Three-spin clusters in a Heisenberg magnet on a graph of eight sites and nine bonds

Site i has spin sᵢ and spin vector Sᵢ (ħ = 1). Enclose the lowest eigenvalue E₀ of
  (a) H = 4S₁·S₂ + 2S₂·S₃ + 4S₂·S₄ + 4S₃·S₅ + 4S₃·S₆ + S₄·S₆ + 2S₄·S₇ + 2S₆·S₈ + S₇·S₈, with all spins 1/2
  (b) H = 2S₁·S₂ + 4S₂·S₃ + 3S₂·S₄ + 2S₃·S₅ + 3S₃·S₆ + 4S₄·S₆ + 2S₄·S₇ + 2S₆·S₈ + 3S₇·S₈, with all spins 1/2

Bounds are rounded outwards (lower ones down, upper ones up). Percentages come from the rounded numbers as printed.

(a) Giving each term its own lowest eigenvalue, E₀ ≥ −18. On the doublets of three spins ½, the swaps 2Sᵢ·Sⱼ + ½ act as reflections in mirrors 60° apart. So a cluster with couplings u, v, w has the levels −(u + v + w)/4 ± R/2, with R² = u² + v² + w² − uv − uw − vw, and a quartet at (u + v + w)/4. Split H into these parts:
  S₁·S₂ + S₂·S₃ has R² = 1 + 1 − 1 = 1, minimum −1
  3S₁·S₂ + 3S₂·S₄ has R² = 9 + 9 − 9 = 9, minimum −3
  S₂·S₃ + S₃·S₅ has R² = 1, minimum −1
  S₂·S₄ + S₄·S₇ has R² = 1, minimum −1
  3S₃·S₅ + 3S₃·S₆ has R² = 9, minimum −3
  S₃·S₆ + S₆·S₈ has R² = 1, minimum −1
  S₄·S₆ + S₄·S₇ has R² = 1, minimum −1
  S₆·S₈ + S₇·S₈ has R² = 1, minimum −1
The shared terms add up: 1 + 3 = 4 for S₁·S₂, S₃·S₅; 1 + 1 = 2 for S₂·S₃, S₄·S₇, S₆·S₈; 3 + 1 = 4 for S₂·S₄, S₃·S₆. So E₀ ≥ −12.

For an upper bound, take 2a + 4b + 3c − 3d, where a = (1,2)(3,5)(4,6)(7,8), b = (1,2)(3,5)(4,7)(6,8), c = (1,2)(3,6)(4,7)(5,8), d = (1,7)(2,4)(3,5)(6,8) are products of singlets (↑↓ − ↓↑)/√2. Between two of them, Sᵢ·Sⱼ is −3/4 or 3/4 times the overlap if their bonds link i to j in an odd or even number of steps, and otherwise 0. So
  ⟨a|H|a⟩ = (3/4)(−4 − 4 − 1 − 1) = −15/2
  ⟨a|b⟩ = 1/2, ⟨a|H|b⟩ = (3/8)(−4 − 4 − 1 − 2 − 2 − 1) = −21/4
  ⟨a|c⟩ = 1/4, ⟨a|H|c⟩ = (3/16)(−4 − 4 − 4 − 1 − 2 − 2 − 1) = −27/8
  ⟨a|d⟩ = −1/4, ⟨a|H|d⟩ = (−3/16)(−4 − 4 − 4 − 1 − 2 − 2 − 1) = 27/8
  ⟨b|H|b⟩ = (3/4)(−4 − 4 − 2 − 2) = −9
  ⟨b|c⟩ = 1/2, ⟨b|H|c⟩ = (3/8)(−4 − 4 − 4 − 2 − 2) = −6
  ⟨b|d⟩ = −1/2, ⟨b|H|d⟩ = (−3/8)(−4 − 4 − 4 − 2 − 2) = 6
  ⟨c|H|c⟩ = (3/4)(−4 − 4 − 2) = −15/2
  ⟨c|d⟩ = −1/4, ⟨c|H|d⟩ = (−3/16)(−4 − 4 − 4 − 4 − 2 − 2) = 15/4
  ⟨d|H|d⟩ = (3/4)(−4 − 4 − 2) = −15/2
and ⟨H⟩ = [4·(−15/2) + 16·(−21/4) + 12·(−27/8) − 12·(27/8) + 16·(−9) + 24·(−6) − 24·6 + 9·(−15/2) − 18·(15/4) + 9·(−15/2)]/[4 + 16·(1/2) + 12·(1/4) − 12·(−1/4) + 16 + 24·(1/2) − 24·(−1/2) + 9 − 18·(−1/4) + 9] = −237/23 ≤ −10.3043.

Hence −12 ≤ E₀ ≤ −10.3043, a gap of 16% of the trial energy's depth below the spectrum's mean (at 0). Numerically (uncertified) E₀ ≈ −10.6732, so the lower bound has 78% of the slack.

(b) Term by term, E₀ ≥ −75/4. Split H into these parts:
  2S₁·S₂ + 2S₂·S₃ has R² = 4 + 4 − 4 = 4, minimum −2
  (1/2)S₂·S₃ + (1/2)S₃·S₅ has R² = 1/4 + 1/4 − 1/4 = 1/4, minimum −1/2
  (3/2)S₂·S₃ + (3/2)S₃·S₆ has R² = 9/4 + 9/4 − 9/4 = 9/4, minimum −3/2
  3S₂·S₄ + 3S₄·S₆ has R² = 9, minimum −3
  (3/2)S₃·S₅ + (3/2)S₃·S₆ has R² = 9/4, minimum −3/2
  S₄·S₆ + S₄·S₇ has R² = 1, minimum −1
  S₄·S₇ + S₇·S₈ has R² = 1, minimum −1
  2S₆·S₈ + 2S₇·S₈ has R² = 4, minimum −2
Here 2 + 1/2 + 3/2 = 4 for S₂·S₃; 1/2 + 3/2 = 2 for S₃·S₅; 3/2 + 3/2 = 3 for S₃·S₆; 3 + 1 = 4 for S₄·S₆; 1 + 1 = 2 for S₄·S₇; 1 + 2 = 3 for S₇·S₈. So E₀ ≥ −25/2 = −12.5.

For an upper bound, take 4a − 3b − 3c − 2d, where a = (1,2)(3,5)(4,6)(7,8), b = (1,5)(2,4)(3,6)(7,8), c = (1,5)(2,3)(4,6)(7,8), d = (1,5)(2,3)(4,7)(6,8). So
  ⟨a|H|a⟩ = (3/4)(−2 − 2 − 4 − 3) = −33/4
  ⟨a|b⟩ = −1/4, ⟨a|H|b⟩ = (−3/16)(−2 − 4 − 3 − 2 − 3 − 4 − 3) = 63/16
  ⟨a|c⟩ = −1/2, ⟨a|H|c⟩ = (−3/8)(−2 − 4 − 2 − 4 − 3) = 45/8
  ⟨a|d⟩ = −1/4, ⟨a|H|d⟩ = (−3/16)(−2 − 4 − 2 − 4 − 2 − 2 − 3) = 57/16
  ⟨b|H|b⟩ = (3/4)(−3 − 3 − 3) = −27/4
  ⟨b|c⟩ = 1/2, ⟨b|H|c⟩ = (3/8)(−4 − 3 − 3 − 4 − 3) = −51/8
  ⟨b|d⟩ = 1/4, ⟨b|H|d⟩ = (3/16)(−4 − 3 − 3 − 4 − 2 − 2 − 3) = −63/16
  ⟨c|H|c⟩ = (3/4)(−4 − 4 − 3) = −33/4
  ⟨c|d⟩ = 1/2, ⟨c|H|d⟩ = (3/8)(−4 − 4 − 2 − 2 − 3) = −45/8
  ⟨d|H|d⟩ = (3/4)(−4 − 2 − 2) = −6
and ⟨H⟩ = [16·(−33/4) − 24·(63/16) − 24·(45/8) − 16·(57/16) + 9·(−27/4) + 18·(−51/8) + 12·(−63/16) + 9·(−33/4) + 12·(−45/8) + 4·(−6)]/[16 − 24·(−1/4) − 24·(−1/2) − 16·(−1/4) + 9 + 18·(1/2) + 12·(1/4) + 9 + 12·(1/2) + 4] = −269/26 ≤ −10.3461.

Hence −12.5 ≤ E₀ ≤ −10.3461, a gap of 21% of the trial energy's depth below the spectrum's mean (at 0). Numerically E₀ ≈ −10.6761, so the lower bound has 85% of the slack.